An exciton in a spherical nanocrystal with an ionized acceptor

An electron (1) and a hole (2) have the mass ratio m₂/m₁ = 9. In excitonic units, without image forces, H = −0.45∇₁² − 0.05∇₂² + 1/r₁ − 1/r₂ − 1/r₁₂, in the continuum ball r < 0.5, with ψ = 0 at its wall. Enclose E, the lowest L = 0 level.

Bounds are rounded outwards (lower ones, floors and orbital energies down, and upper ones and Ritz values up). Gaps and differences come from the printed numbers.

With T₁ and T₂ the kinetic terms, 0.2T₁ + 0.01T₂ − 1/r₁₂ is hydrogen-like with 1/μ = 0.181, so it's at least −μ/2 ≥ −2.77. The rest, with 0.8T₁ and 0.99T₂, has independent particles. Their orbitals, bounded by local energies and named as in hydrogen, put floors under the first levels. The last column is an estimate from above, from the largest basis below.
level | orbitals | their energies | floor | Ritz value
1 | 1s 1s | 18.94, −5.02 | 11.15 | 13.24
2 | 1s 2s | 18.94, 1.33 | 17.50 | 20.50
3 | 1s 3s | 18.94, 10.35 | 26.52 | 29.57
4 | 2p 2p | 32.74, 0.03 | 30.00 | 36.16
5 | 2p 3p | 32.74, 6.95 | 36.92 | 42.70
Given a floor ρ under level 2, Temple's inequality is E ≥ ⟨H⟩ − variance/(ρ − ⟨H⟩) for ⟨H⟩ < ρ. Lehmann's method optimizes it, and can use any later floor that exceeds the previous level's Ritz value, as at levels 2, 3, 4 and 5.

Let x₁, x₂ and x₁₂ be the distances in units of the radius. Trial functions are (1 − x₁)(1 − x₂) times a polynomial Q in them.
Q = 1 has, in the unit ball, ⟨−½∇₁²⟩ = 5, ⟨−½∇₂²⟩ = 5, ⟨1/x₁⟩ = 5/2, ⟨1/x₂⟩ = 5/2 and ⟨1/x₁₂⟩ = 25/14. In H these count 3.6, 0.4, 2, −2 and −2 times. So ⟨H⟩ ≈ 18.000 + 2.000 + 5.000 − 5.000 − 3.571, and E ≤ 16.43. With variance 134.6, Temple subtracts 134.6/1.071: E ≥ −110, which is weaker than level 1's floor.
Q = −1 + x₂ has ⟨−½∇₁²⟩ = 5, ⟨−½∇₂²⟩ = 7, ⟨1/x₁⟩ = 5/2, ⟨1/x₂⟩ = 7/2 and ⟨1/x₁₂⟩ = 133/66. So ⟨H⟩ ≈ 18.000 + 2.800 + 5.000 − 7.000 − 4.030, and E ≤ 14.77. With variance 131.5, Temple subtracts 131.5/2.73: E ≥ −33.4, which is weaker than level 1's floor.
Q = −11 − 5x₁ + 26x₂ + 2x₁₂ + 2x₁² + 2x₁x₂ − 16x₂² + x₁x₁₂ − 2x₂x₁₂ has ⟨−½∇₁²⟩ ≈ 5.00208, ⟨−½∇₂²⟩ ≈ 11.8685, ⟨1/x₁⟩ ≈ 2.41915, ⟨1/x₂⟩ ≈ 4.74507 and ⟨1/x₁₂⟩ ≈ 2.26141. So ⟨H⟩ ≈ 18.0075 + 4.7474 + 4.8383 − 9.4901 − 4.5228, and E ≤ 13.59. With variance 40.58, Temple subtracts 40.58/3.920: E ≥ 3.2, which is weaker than level 1's floor.

All Q up to a given degree, with gaps relative to ⟨1/r₁₂⟩ ≈ 4.49:
degree | functions | level whose floor is used | Lehmann lower | Ritz upper | relative gap | seconds, given the integrals
0 | 1 | 2 | −109 | 16.5 | 28 | 0.006
1 | 4 | 3 | −11 | 14.6 | 5.7 | 0.01
2 | 10 | 2 | 9.2 | 13.52 | 0.96 | 0.01
3 | 20 | 3 | 12.73 | 13.271 | 0.12 | 0.01
4 | 35 | 5 | 13.204 | 13.2363 | 0.0072 | 0.02
5 | 56 | 5 | 13.2310 | 13.23346 | 5.5e-4 | 0.02
7 | 120 | 5 | 13.233261 | 13.2332811 | 4.5e-6 | 0.04
9 | 220 | 5 | 13.2332777 | 13.2332805 | 6.2e-7 | 0.08
The first of these printed bounds to beat the floor 11.15 is at degree 3.

At degree 5, keeping only some powers of x₁₂, with the best Ritz value standing for E:
powers | functions | Lehmann | Ritz | E − Lehmann | Ritz − E
0 only | 21 | 12.82 | 13.313 | 0.41 | 0.080
0, 2, 4 | 34 | 12.95 | 13.248 | 0.28 | 0.015
0, 1 | 36 | 13.215 | 13.2356 | 0.018 | 0.0023

The best function's kinetic energies are 17.86 and 5.831, and the central charge contributes 4.783 and −10.75 (uncertified). As the radius varies:
radius | lower | upper
0.3 | 46.3854 | 46.3855
0.4 | 23.6573 | 23.6574
0.5 | 13.2332 | 13.2333
0.6 | 7.6065 | 7.6066